Bound states of a network with ten attractive vertices and two leads

The wires are AB, AI, BC, BD, BE, DF, EG, GH, GJ, HI of length 1. Half-infinite leads start at A and D. A continuous ψ has the energy ∫ψ′² + Σαψ(vertex)², with α = −2 at A, B, C, D, E, F, G, H, I and J. Count the levels λ = −κ² below the continuum, and bound them.

Bounds on λ and κ are rounded outwards (lower ones down, upper ones up), and for the supersolution κ coth κℓ is rounded down and κ/sinh κℓ up. Percentages and factors come from the printed bounds, and are rounded up.

For given vertex values, named after the vertices, the least energy is approached with ψ linear on the wires and nearly constant on the leads:

2B² − C² − F² + G² − J² − 2AB − 2AI − 2BC − 2BD − 2BE − 2DF − 2EG − 2GH − 2GJ − 2HI
= −(C + B)² − (F + D)² + (D − B)² − (J + G)² + 2(B − A/2 − E/2)² − (1/2)(A + E + 2I)² + 2(G − E/2 − H/2)² − (1/2)(E + H − 2I)² + 4(I − H/2)² − H².

With six negative squares, there are exactly six negative levels.

Cutting every wire at its midpoint lowers all levels, and forcing ψ = 0 at a vertex's neighbours raises the lowest. Either way, each attractive vertex is left at the centre of a star, whose κ solves one equation.

vertex | cut star | pinned star
A, D | κ[1 + 2 tanh(κ/2)] = 2, κ ≤ 1.028 | unbound: Σ1/ℓ = 2 ≥ 2
B | κ[4 tanh(κ/2)] = 2, κ ≤ 1.044 | unbound: Σ1/ℓ = 4 ≥ 2
C, F, J | κ[tanh(κ/2)] = 2, κ ≤ 2.4 | κ[coth(κ)] = 2, κ ≥ 1.91
E, H, I | κ[2 tanh(κ/2)] = 2, κ ≤ 1.544 | unbound: Σ1/ℓ = 2 ≥ 2
G | κ[3 tanh(κ/2)] = 2, κ ≤ 1.223 | unbound: Σ1/ℓ = 3 ≥ 2

So −5.76 ≤ λ₁ ≤ −3.64.

For given vertex values, the least energy plus κ²∫ψ² is a quadratic form. Its matrix Q has the diagonal α + κ×(leads) + Σκ coth κℓ and the off-diagonals −κ/sinh κℓ. At κ = 2.01, (κ coth κℓ, κ/sinh κℓ) is (2.083, 0.549) for ℓ = 1. Rounded down and applied to (1, 2, 14, 3, 3, 20, 8, 3, 2, 53), Q gives

A: 4.176×1 − 0.549×(2 + 2) = 1.98
B: 6.332×2 − 0.549×(1 + 14 + 3 + 3) = 1.135
C: 0.083×14 − 0.549×2 = 0.064
D: 4.176×3 − 0.549×(2 + 20) = 0.45
E: 2.166×3 − 0.549×(2 + 8) = 1.008
F: 0.083×20 − 0.549×3 = 0.013
G: 4.249×8 − 0.549×(3 + 3 + 53) = 1.601
H: 2.166×3 − 0.549×(8 + 2) = 1.008
I: 2.166×2 − 0.549×(1 + 3) = 2.136
J: 0.083×53 − 0.549×8 = 0.007

Such a positive vector with no negative row (a supersolution) makes Q positive semidefinite, so λ₁ ≥ −4.0401. In general Q has one negative pivot for each level below −κ². Take the pivots from A to J.

At κ = 2.004 they are 4.16, 6.24, 0.030, 4.03, 2.02, 0.0029, 4.08, 2.08, 1.93, 0.0010, and at 2.003 the negative one is J's −0.00011, so −4.0161 ≤ λ₁ ≤ −4.0120.
At κ = 2.002 they are 4.15, 6.23, 0.028, 4.02, 2.01, 0.00076, 4.05, 2.08, 1.92, −0.0016, and at 2.001 the negative ones are F's −0.00033 and J's −0.00024, so −4.0081 ≤ λ₂ ≤ −4.0040.
At κ = 1.974 they are 4.08, 6.13, 0.00066, 0.097, −164, 0.015, 3.76, 2.02, 1.79, −0.036, and at 1.973 the negative ones are C's −0.00030, F's −0.0035 and J's −0.019, so −3.8967 ≤ λ₃ ≤ −3.8927.
At κ = 1.295 they are 2.31, 3.77, −0.651, 2.19, 0.885, −0.766, 1.85, 0.693, −0.143, 0.013, and at 1.294 the negative ones are C's −0.65, F's −0.77, I's −0.15 and J's −0.015, so −1.6771 ≤ λ₄ ≤ −1.6744.
At κ = 0.853 they are 1.32, 2.33, −1.11, 1.08, 0.177, −1.71, −2.22, 0.818, −0.545, 0.012, and at 0.852 the negative ones are C's −1.1, F's −1.7, G's −2.3, I's −0.55 and J's −0.0032, so −0.7277 ≤ λ₅ ≤ −0.7259.
At κ = 0.465 they are 0.607, 0.751, −2.17, 0.076, −4.10, −2.09, 2.64, −0.210, −1.89, 0.016, and at 0.464 the negative ones are C's −2.2, E's −4.3, F's −2.1, H's −0.21, I's −1.9 and J's −0.0027, so −0.21623 ≤ λ₆ ≤ −0.21529.

Against those upper bounds, κ² of the deepest cut stars overstates the binding energies by at most 44%, 44%, 48%, 43%, a factor of 3.3 and a factor of 12, and the supersolution, with κ set just above the numerical ground state's, overstates the first by at most 0.71%.

With R the inverse of the zero-energy form's matrix, changing one α by −1/Rᵥᵥ makes that form singular, and a level passes through zero.

vertex | α | Rᵥᵥ | the count becomes
A | −2 | −1 | 5 for α ≥ −1
B | −2 | 0 | 6 for every α
C | −2 | −1 | 5 for α ≥ −1
D | −2 | 1 | 7 for α < −3
E | −2 | −1 | 5 for α ≥ −1
F | −2 | 0 | 6 for every α
G | −2 | 0 | 6 for every α
H | −2 | −1 | 5 for α ≥ −1
I | −2 | 0 | 6 for every α
J | −2 | −1 | 5 for α ≥ −1